Is there a complete gap above band 1 of a rectangular lattice with plane group p2mm?

An atom in the infinite continuum has H = −∇² + V with

V = 2 cos x + 1.5 cos 2x cos y.

The coordinates are the phases bᵢ·r of the cell's reciprocal basis, so ∇² = ∂x² + 2∂y², with energies in units of ħ²b₁²/2m. Reciprocal vectors G = (h, j) have integer entries, and |G|² = h² + 2j². Bound Δ = min E₂(k) − max E₁(k), over the whole Brillouin zone of the primitive cell.

Bounds are rounded outwards (lower ones down, upper ones up), and squared distances are rounded up. Percentages and bounds on Δ come from the printed numbers, unless marked “before rounding” or “by slope”.

Term by term, V ≥ v = −(2×1 + 1.5×1) = −3.5. Treated as separate oscillators (uncertified), the wells give Δ ≈ 1.2.

well at (in units of π) | per primitive cell | V | curvatures κ | quanta √(2κ) | lowest level
(1, 1) | 1 | −3.50 | 3.00, 8.00 | 2.45, 4.00 | −0.28
(0.61, 0) | 2 | −1.83 | 2.33, 5.33 | 2.16, 3.26 | 0.88
(0, 1) | 1 | 0.50 | 3.00, 4.00 | 2.45, 2.83 | 3.14

Symmetry and time reversal leave 1/4 of the zone, a quadrilateral with corners Γ = (0, 0), X = (1/2, 0), Y = (0, 1/2) and S = (1/2, 1/2), where |k|² ≤ 3/4. Plane waves up to a cutoff give upper bounds. On the rest H(k) ≥ d(G) = (|G| − |k|max)² − 3.5. If every d exceeds 0.7, subtracting Σ V|G⟩⟨G|V/(d − 0.7) over them (Schur) gives a lower matrix, whose levels below 0.7 are lower bounds at every k. Where a coarse search puts the edges, the two matrices give:

G² up to | waves | least d | E₁ at S | E₂ at Y
4 | 11 | (√6 − 0.866)² − 3.5 ≈ −1.0 | ≤ −0.711, no lower bound | ≤ −0.388, no lower bound
11 | 27 | (√12 − 0.866)² − 3.5 ≈ 3.3 | [−0.931, −0.884] | [−0.463, −0.412]
22 | 51 | (√24 − 0.866)² − 3.5 ≈ 12.8 | [−0.9009, −0.8998] | [−0.428592, −0.428504]
44 | 101 | (√48 − 0.866)² − 3.5 ≈ 33.3 | [−0.900524, −0.900522] | [−0.428554, −0.428553]

With 101 waves, the symmetry points and corners show that Δ ≤ −0.428 + 0.901 = 0.473:

k | levels for V = 0 | E₁ | E₂
Γ | 0, 1 (×2) | [−1.199, −1.198] | [0.554, 0.555]
X | 1/4 (×2) | [−1.194, −1.193] | [0.457, 0.458]
Y | 1/2 (×2) | [−0.904, −0.903] | [−0.429, −0.428]
S | 3/4 (×4) | [−0.901, −0.900] | [−0.419, −0.418]

In between, use that H(k) − |k|² is affine in k. Cut the domain into six cells and freeze the lowest state of each centre. Its energy is at least E₁ and convex in k, so the corners prove E₁ ≤ −0.792:

corners | top Ritz value there
Γ, (0, 1/4), (1/4, 1/4) | −1.182, −1.081, −1.059
Γ, X, (1/4, 1/4) | −1.134, −1.128, −1.079
(0, 1/4), Y, (1/4, 1/4) | −1.076, −0.796, −1.053
(1/4, 1/4), Y, S | −1.016, −0.799, −0.794
(1/4, 1/4), X, (1/2, 1/4) | −1.058, −1.177, −1.077
(1/4, 1/4), (1/2, 1/4), S | −1.052, −1.071, −0.792

For E₂, cut the domain afresh, and in each cell add to the lower matrix a large multiple of the projector on the centre's lowest state. That has rank one, so the least eigenvalue μ is still at most E₂. For any point c, μ − |k − c|² is concave in k, so its least value at the corners bounds the whole cell. With rounded entries this gives E₂ ≥ −0.529:

corners | μ there | c | squared distance to c | least difference
Γ, (0, 1/4), (1/4, 1/4) | 0.548, −0.006, −0.002 | (0.12, 0.25) | 0.140, 0.015, 0.017 | −0.021
Γ, X, (1/4, 1/4) | 0.503, 0.404, −0.006 | (1/4, 1/4) | 0.188, 0.188, 0 | −0.006
(0, 1/4), Y, (1/4, 1/4) | −0.012, −0.527, −0.007 | Y | 0.125, 0, 0.188 | −0.527
(1/4, 1/4), Y, S | −0.069, −0.470, −0.461 | (0.24, 0.5) | 0.126, 0.058, 0.068 | −0.529
(1/4, 1/4), X, (1/2, 1/4) | −0.001, 0.451, 0.003 | (0.37, 0.25) | 0.015, 0.142, 0.017 | −0.016
(1/4, 1/4), (1/2, 1/4), S | −0.008, −0.002, −0.518 | S | 0.188, 0.125, 0 | −0.518

Conversely, E₁ ≥ −0.90052301 at S and E₂ ≤ −0.42855357 at Y, so Δ ≤ 0.47196944. The slack is the distance to that, as a share of its size. Now bisect the worst cell repeatedly, each half keeping its parent's bound if that is better. Here the corner values and distances aren't rounded. For comparison, the last column uses only that √(E + 3.5) has slope at most 1 in k, with at least as many cells.

cells | max E₁ ≤ | min E₂ ≥ | Δ ≥ | slack | time | Δ ≥, by slope
2 + 2 | −0.687 | −0.584 | 0.103 | 78% | 17 ms | −2.581
6 + 6 | −0.792 | −0.528 | 0.264 | 44% | 65 ms | −1.244
24 + 24 | −0.875 | −0.446 | 0.429 | 9.1% | 0.3 s | −0.288
100 + 100 | −0.8994 | −0.4287 | 0.4707 | 0.27% | 1.4 s | 0.204
400 + 400 | −0.90052269 | −0.42855360 | 0.47196909 | 7.4×10⁻⁵% | 5.5 s | 0.376

So 0.47196909 ≤ Δ ≤ 0.47196944, and the gap is complete. Before rounding, the cutoff's uncertainty in the two levels behind the upper bound makes up 85% of this interval. Discarding the cells whose bounds rule them out puts the maximum within 0.0089 of S and the minimum within 0.00074 of Y, up to symmetry, so the gap is indirect. The oscillator estimate is about 2.5 times the gap.

The same proof at other depths gives:

V scaled by | max E₁ | min E₂ | Δ
0.25 | [0.443, 0.444] | [0.391, 0.393] | [−0.053, −0.050]
0.5 | [0.048, 0.051] | [0.159, 0.161] | [0.108, 0.113]
0.75 | [−0.406, −0.403] | [−0.123, −0.121] | [0.280, 0.285]
1 | [−0.90052301, −0.90052269] | [−0.42855360, −0.42855357] | [0.47196909, 0.47196944]

The gap opens between 0.25 and 0.5 times this depth.